Using the spin of an open shell in a 2-RDM bound: 5 electrons in 7 orbitals of BeC⁺ at 1.56 Å

BeC⁺, with its nuclei 1.56 Å apart along z. We keep 5 electrons in 7 atom-centred combinations of ROHF/cc-pVDZ orbitals of the doublet, and freeze the other 4. They are 1 = sp(C), 2 = sp(Be→C), 3 = sp(C→Be), 4 = px(Be), 5 = px(C), 6 = sp(Be), 7 = py(C).

H = Σ h_pq E_pq + ½ Σ (pq|rs)(E_pq E_rs − δ_qr E_ps), where E_pq = a_p†a_q + b_p†b_q, and a and b annihilate up and down electrons. Our bounds are for this finite model, defined by these rounded integrals, with h_pq = h_qp, (pq|rs) = (qp|rs) = (rs|pq) and all others zero. Repulsion integrals under 4 were replaced by their mean field. All energies are in millihartree.
h11 = −2605, h22 = −1837, h33 = −2891, h44 = −1607, h55 = −2570, h66 = −1438, h77 = −2582, h12 = −99, h13 = −120, h16 = 63, h23 = −417, h26 = −27, h36 = 241, h45 = −113
(11|11) = 652, (11|22) = 301, (11|33) = 503, (11|44) = 239, (11|55) = 548, (11|66) = 191, (11|77) = 567, (22|22) = 409, (22|33) = 412, (22|44) = 362, (22|55) = 343, (22|66) = 300, (22|77) = 338, (33|33) = 817, (33|44) = 318, (33|55) = 612, (33|66) = 254, (33|77) = 611, (44|44) = 384, (44|55) = 278, (44|66) = 342, (44|77) = 264, (55|55) = 615, (55|66) = 216, (55|77) = 561, (66|66) = 437, (66|77) = 211, (77|77) = 637
(12|12) = 21, (13|13) = 14, (14|14) = 4, (15|15) = 74, (17|17) = 83, (23|23) = 17, (24|24) = 66, (25|25) = 10, (26|26) = 7, (27|27) = 7, (35|35) = 80, (36|36) = 12, (37|37) = 74, (45|45) = 6, (46|46) = 38, (56|56) = 4, (57|57) = 32
(11|12) = 48, (11|16) = −11, (11|23) = −8, (11|26) = −11, (11|36) = −32, (11|45) = −11, (22|12) = −39, (22|16) = 4, (22|23) = 38, (22|26) = −4, (22|36) = −23, (22|45) = 15, (33|12) = −13, (33|13) = 12, (33|23) = 21, (33|26) = −20, (33|36) = −64, (33|45) = 8, (44|12) = −37, (44|16) = 6, (44|23) = 24, (44|26) = 8, (44|36) = −5, (44|45) = 6, (55|12) = 16, (55|13) = 27, (55|16) = −9, (55|23) = 4, (55|26) = −13, (55|36) = −43, (66|12) = −32, (66|16) = 16, (66|23) = 13, (66|36) = 23, (66|45) = −6, (77|12) = 20, (77|13) = 27, (77|16) = −10, (77|26) = −13, (77|36) = −43
(12|16) = −4, (12|23) = −12, (12|45) = −4, (14|15) = −9, (14|24) = −12, (14|25) = −4, (14|35) = −8, (14|46) = −4, (15|24) = 11, (15|25) = 12, (15|35) = 46, (15|56) = −8, (17|27) = 12, (17|37) = 46, (17|67) = −8, (23|26) = −4, (23|36) = −5, (23|45) = 6, (24|25) = 17, (24|34) = 5, (24|35) = 24, (24|46) = 29, (24|56) = −10, (25|35) = 11, (25|56) = −4, (27|37) = 7, (34|35) = 4, (35|56) = −11, (37|67) = −10, (46|56) = −8

How cheaply can we narrow the window on the energy E of the lowest doublet, and how much comes from its spin alone? The variational 2-RDM (two-electron reduced density matrix) lower bound, or bootstrap, is a semidefinite program. Its unknowns are the one- and two-body moments (expectation values), and it minimizes ⟨H⟩ under conditions that the true state meets. The moments that it finds, the minimizer, need not be those of any state. They can be taken real, and averaged over spin rotations and the changes of orbitals' signs that leave H unchanged. For an open shell, averaging over rotations makes the program smaller but the bound weaker. We start with the sum rules ⟨N⟩ = 5, ⟨E_pq N⟩ = 5⟨E_pq⟩ and ⟨S²⟩ = ¾, and with ⟨O†O⟩ ≥ 0 for every O that removes two electrons (the P condition), adds two (Q) or moves one (G). Our plan from the start is to take the state with Sz = S in place of the average over rotations. In the first step we compare that with some cheap conditions, and then we set a target for the gap. At each later step we try further conditions, going on to larger ones, up to a limit, if none gains much. We shortlist them by their results, and from that list keep the cheapest that meets the target, or else the cheapest that gains at least three quarters as much as the best.

For orbital 1, say, α1 = a1†a1, β1 = b1†b1, n1 = E11, m1 = 2 − n1, S1 is its spin, and s1 projects on single occupation. A configuration lists the number of electrons in each orbital. The upper bound comes from a trial state, here the lowest doublet eigenvector, at −8792.16. Its main configurations, with their weights rounded down, are 2110100 29.6%, 2020100 18.1%, 2021000 10.2%, 2111000 9.6%, 1020110 8.4%, 1110110 7.7%. Numbers are computed in floating point unless they are called proved. Proved bounds are rounded outwards. Unproved energies and gains can be off by 1 in their last digit, as we round them so that they add up. Working uses the printed numbers, an expectation value given without working uses the unrounded moments, and a 0 may be a small number rounded.

Step 1. P, Q and G give −8810.26, which leaves a gap of 18.10. We show a few of the moments, rounded, in units of 10⁻⁴. We mostly pick ones that differ a lot from the trial state's, or that a test below depends on.
moment | meaning | trial state | minimizer
S1·S5 | spin correlation of sp(C) and px(C) | 228 | 620
S1·S6 | spin correlation of sp(C) and sp(Be) | −1368 | −1597
S4·S5 | spin correlation of px(Be) and px(C) | 0 | −283
S5·S6 | spin correlation of px(C) and sp(Be) | −310 | −605
S5·S7 | spin correlation of px(C) and py(C) | 0 | 197
S6·S7 | spin correlation of sp(Be) and py(C) | 0 | −185
E31 | an electron from sp(C) to sp(C→Be) | 525 | 785
Against the trial state, the minimizer changes the terms of H that move no electrons by −6.9. Among the others, it saves most on moving an electron from sp(C) to sp(C→Be) (−6.8), then an electron from sp(C) to sp(Be→C) (−3.8), then a pair from sp(C→Be) to py(C) (−3.1).

In this step we search separately for inequalities that involve the total spin, and reserve up to two numbered tests for them, even if other kinds of test promise more. To find the other numbered tests, we scan thousands of simple inequalities and equations at the minimizer, and pick a few that it breaks, favouring short ones with a large estimated gain.

(1) While sp(Be) holds one electron, the other orbitals have spin 0 or 1, to make ½ in all. Then S6·S = ½(S² + S6² − (S − S6)²) is ¾ or −¼. So S6·S ≥ −¼ s6.
⟨S6·S⟩ = ⟨¾ s6 + S1·S6 + S2·S6 + S3·S6 + S4·S6 + S5·S6 + S6·S7⟩ = ¾(2343) + (−1597) + 22 + (−151) + (−7) + (−605) + (−185) ≈ −766
⟨¼ s6 + S6·S⟩ = ¼(2343) + (−766) ≈ −180, which is impossible. The trial state gives 250. Mixing in 180/430 ≈ 42% of the trial state would repair it, so alone it can close at most that much of the gap.

(2) X = β4 + β6 + β7 − α7 takes integer values, so X(X − 1) ≥ 0.
⟨½X(X − 1)⟩ = ⟨α7 + β4β6 − β4α7 + β4β7 − β6α7 + β6β7 − α7β7⟩ = 518 + 34 − 88 + 2 − 146 + 23 − 392 = −49, which is impossible. The trial state gives 43. So alone it can close at most 49/92 ≈ 53% of the gap.

(3) The spin of px(C) can couple to py(C) only while that holds one electron, and S5·S7 is −¾ in a singlet and ¼ in a triplet. So S5·S7 ≤ ¼ s7.
⟨¼ s7 − S5·S7⟩ = ¼(251) − 197 ≈ −134, which is impossible. The trial state gives 0.

Erdahl's T1 condition is ⟨O†O + OO†⟩ ≥ 0 for any sum O of products of three annihilators. The three-body terms cancel. T2 is like T1, but for products of a creator followed by two annihilators. Braces limit O to some orbitals. Three sets in braces give the orbitals for each of O's three factors. We can ask that a few orbitals have a positive reduced density matrix, with only the electron numbers and spins that the other orbitals can complete. Its higher moments are new unknowns, shared with any other condition on those orbitals.
A condition's cost is its number of Lagrange multipliers: one for an equation or inequality, and r(r + 1)/2 for each spin block with r rows, which makes 3724 for P, Q and G. Its least eigenvalue is that of its matrix at the current minimizer, in the moments' units, with a row for each distinct product of operators. Its gain is the rise in the bound when we add it and solve again. A density matrix has a row for each allowed state. Higher moments are chosen to make the least eigenvalue as large as possible, even where kept conditions share them.
Instead of averaging over rotations, we can take the member |ψ⟩ of the multiplet with Sz = S. Its up and down moments are then separate unknowns, the sum rules say that N↑ − 3, N↓ − 2 and S₊ = Σ a_p†b_p annihilate it, and each block has one change in Sz instead of one spin.
To search for good orbitals for a type of condition, we estimate the gains of many choices, solve with up to three of the most promising, and list the best. Other candidates may just take the orbitals of a numbered test. In all we solve with 13 conditions, and list 9.
condition | cost | least eigenvalue | gain
(1) alone | 1 | – | 0.15
(2) alone | 1 | – | 0.12
(1) for every choice of orbitals | 7 | – | 0.15
(3) for every choice of orbitals | 42 | – | 0.37
density matrix of {4,6,7} | 104 | −2.8 | 0.20
T1 on {1,5,6,7} | 220 | −123 | 0.59
density matrices of {1,2,3,6} and {1,3,4,5} | 1694 | −4.4 | 7.13
T2 on {1,2,3,6}†{2,5}{1,2,3,6} | 2236 | −221 | 2.21
P, Q and G for Sz = S | 10675 | – | 9.88
Taking Sz = S gains most in this table, but we put a low cap on the others' cost. Adding all of T1 instead would gain 6.20 at a cost of 6958. As planned, we take Sz = S from now on, and the gap falls to 8.22. We set a target of 1.

Step 2.
moment | meaning | trial state | minimizer
m1 | holes in sp(C) | 2612 | 3116
α1 − β1 | spin density of sp(C) | 376 | 818
α5 − β5 | spin density of px(C) | 7507 | 7234
S5·S6 | spin correlation of px(C) and sp(Be) | −310 | −486
E31 | an electron from sp(C) to sp(C→Be) | 525 | 676

(4) In a doublet, the spins of px(Be) and px(C) are correlated equally along every axis, since 3 S4z S5z − S4·S5 has spin 2, which can't couple ½ to ½.
⟨3 S4z S5z − S4·S5⟩ = ⟨½ α4α5 − ½ β4α5 − ½ α4β5 + a4†b5†b4a5 + ½ β4β5⟩ = ½(2) − ½(97) − ½(104) + 38 + ½(17) = −53, which is impossible.

T2′ extends T2 by letting each of its two squares add its own single annihilators, on any of the same orbitals, to O. Spin-resolved P, Q and G count only the part of O|ψ⟩ whose spin equals its Sz = M ≥ 0. With O′ = [S₊, O] and O″ = [S₊, O′], its squared norm is ⟨O†O⟩ − ⟨O′†O′⟩/(2M + 2) + ⟨O″†O″⟩/(2(2M + 2)(2M + 3)). The quadrupole sum rules say that all two-body operators of spin 2 have zero expectation in a doublet.
We solve with 21 conditions, and list 12. From a long list like this one we also drop some at random, but never the best of all.
condition | cost | least eigenvalue | gain
quadrupole sum rules | 231 | – | 1.24
T1 on {7}{1,3,5}{1,4,5} | 462 | −64 | 0.19
density matrices of {1,2,3}, {1,6,7}, {4,5,6} and {4,5,7} | 872 | – | 1.07
spin-resolved P | 1456 | −57 | 0.33
spin-resolved Q | 1456 | −4.1 | 0.05
T2′ on {4,5,7}†{1,5}{1,7} | 1572 | −91 | 0.22
T1 on {1,2,3,6,7} | 2660 | −70 | 0.45
T2 on {1,2,4,5,7}†{1,5,7}{1,5,7} | 3900 | −123 | 0.36
spin-resolved G | 6076 | −63 | 0.92
T1 on {1,2,3,4}{1,3,5,6}{2,3,4,5,6} | 7902 | −63 | 0.77
T1 on {1,2,3,5,6,7} | 8610 | −102 | 1.45
T2′ on {4,5,7}†{1,4,7}{1,5,6,7} | 10262 | −134 | 0.42
We keep the quadrupole sum rules, and the gap falls to 6.98.

Step 3.
moment | meaning | trial state | minimizer
m1 | holes in sp(C) | 2612 | 3002
α1 − β1 | spin density of sp(C) | 376 | 672
α5 − β5 | spin density of px(C) | 7507 | 7247
S2·S5 | spin correlation of sp(Be→C) and px(C) | −144 | −263
E31 | an electron from sp(C) to sp(C→Be) | 525 | 644

We solve with 13 conditions, and list 11.
condition | cost | least eigenvalue | gain
density matrix of {1,2,3} | 218 | – | 0.54
density matrices of {1,2,3}, {4,5,6}, {4,5,7} and {5,6,7} | 872 | – | 0.78
spin-resolved P | 1456 | −28 | 0.67
spin-resolved Q | 1456 | −5.0 | 0.05
T1 on {7}{1,3,4,5,6}{1,2,3,4,5,6} | 2790 | −63 | 0.80
spin-resolved G | 6076 | −29 | 1.00
T1 on {1,2,3,5,6,7} | 8610 | −67 | 1.13
T2 on {1,2,3,4,5}†{2,4}{3,5,6} | 9120 | −39 | 0.17
T2 on {1,2,3,4,5,6}†{1,3}{2,3,4,6} | 19362 | −41 | 1.23
all of T1 | 23016 | −81 | 2.33
T2′ on {1,2,3,4,5}†{1,3,5}{1,2,4,5} | 26250 | −58 | 1.25
The last addition has raised the gain of spin-resolved P from 0.33 to 0.67. We keep all of T1, and the gap falls to 4.65.

Step 4.
moment | meaning | trial state | minimizer
m1 | holes in sp(C) | 2612 | 2930
α1 − β1 | spin density of sp(C) | 376 | 611
α5 − β5 | spin density of px(C) | 7507 | 7296
S6·S7 | spin correlation of sp(Be) and py(C) | 0 | −58
E31 | an electron from sp(C) to sp(C→Be) | 525 | 658
Against the trial state, the minimizer changes the terms of H that move no electrons by −2.8. Among the others, it saves most on moving an electron from sp(C) to sp(C→Be) (−3.0), then an electron from sp(C) to sp(Be→C) (−1.8), then an electron from sp(C→Be) to sp(Be) (−1.0).

condition | cost | least eigenvalue | gain
density matrices of all pairs | 546 | – | 0.00
density matrices of {1,2,3}, {1,2,4}, {1,2,5} and {4,5,6} | 872 | – | 0.28
spin-resolved P | 1456 | −19 | 0.39
spin-resolved Q | 1456 | −0.17 | 0.00
spin-resolved G | 6076 | −17 | 0.76
T2′ on {1,2,3,5}†{2,3,5}{1,2,3,5,6} | 18362 | −26 | 0.65
T2′ on {1,2,3,4,5}†{1,3,5}{1,2,4,5} | 26250 | −27 | 0.37
T2′ on {1,2,3,4,5}†{1,2,3,5}{1,2,3,4,5,6} | 63776 | −58 | 2.07
We keep T2′ on {1,2,3,4,5}†{1,2,3,5}{1,2,3,4,5,6}, and the gap falls to 2.58.

Step 5.
moment | meaning | trial state | minimizer
m1 | holes in sp(C) | 2612 | 2856
n7 | electrons in py(C) | 580 | 727
α1 − β1 | spin density of sp(C) | 376 | 536
α5 − β5 | spin density of px(C) | 7507 | 7350
E31 | an electron from sp(C) to sp(C→Be) | 525 | 618

condition | cost | least eigenvalue | gain
density matrices of all pairs | 546 | – | 0.00
density matrices of {1,2,3}, {1,2,4}, {1,2,5} and {1,2,6} | 872 | – | 0.04
spin-resolved P | 1456 | −8.0 | 0.08
spin-resolved Q | 1456 | −0.36 | 0.01
spin-resolved G | 6076 | −6.5 | 0.17
T2 on {1,2,3,6,7} | 33350 | −21 | 0.28
We keep T2 on {1,2,3,6,7}, and the gap falls to 2.30.

In one more step we solve with 5 conditions, but the one that we would keep narrows the gap by only 4%. We stop without it.

The bound falls short of the target. All three spin-resolved conditions and the quadrupole sum rules, in place of our additions, would leave 5.52. Leaving out each addition in turn would lose 0.17, 0.19, 1.15 and 0.28. For comparison, P, Q and G for Sz = S would leave 5.11 with all of T1 at a cost of 23016, or 0.20 with all of T2′ at a cost of 276276.

For the conditions that we kept, the Lagrange multipliers write H as a constant plus terms with nonnegative expectation values (a sum-of-squares certificate, too long to print). Rounding them and the trial state, checking in exact arithmetic and rounding the result outwards proves −8794.47 ≤ E ≤ −8792.15.
Evaluating the certificate in the trial state shows where the remaining gap is, rounded so as to add up: 0.21 in P, 0.25 in Q, 0.48 in G, 0.21 in all of T1, 0.80 in T2′ on {1,2,3,4,5}†{1,2,3,5}{1,2,3,4,5,6} and 0.35 in T2 on {1,2,3,6,7}. The other condition has under 0.01.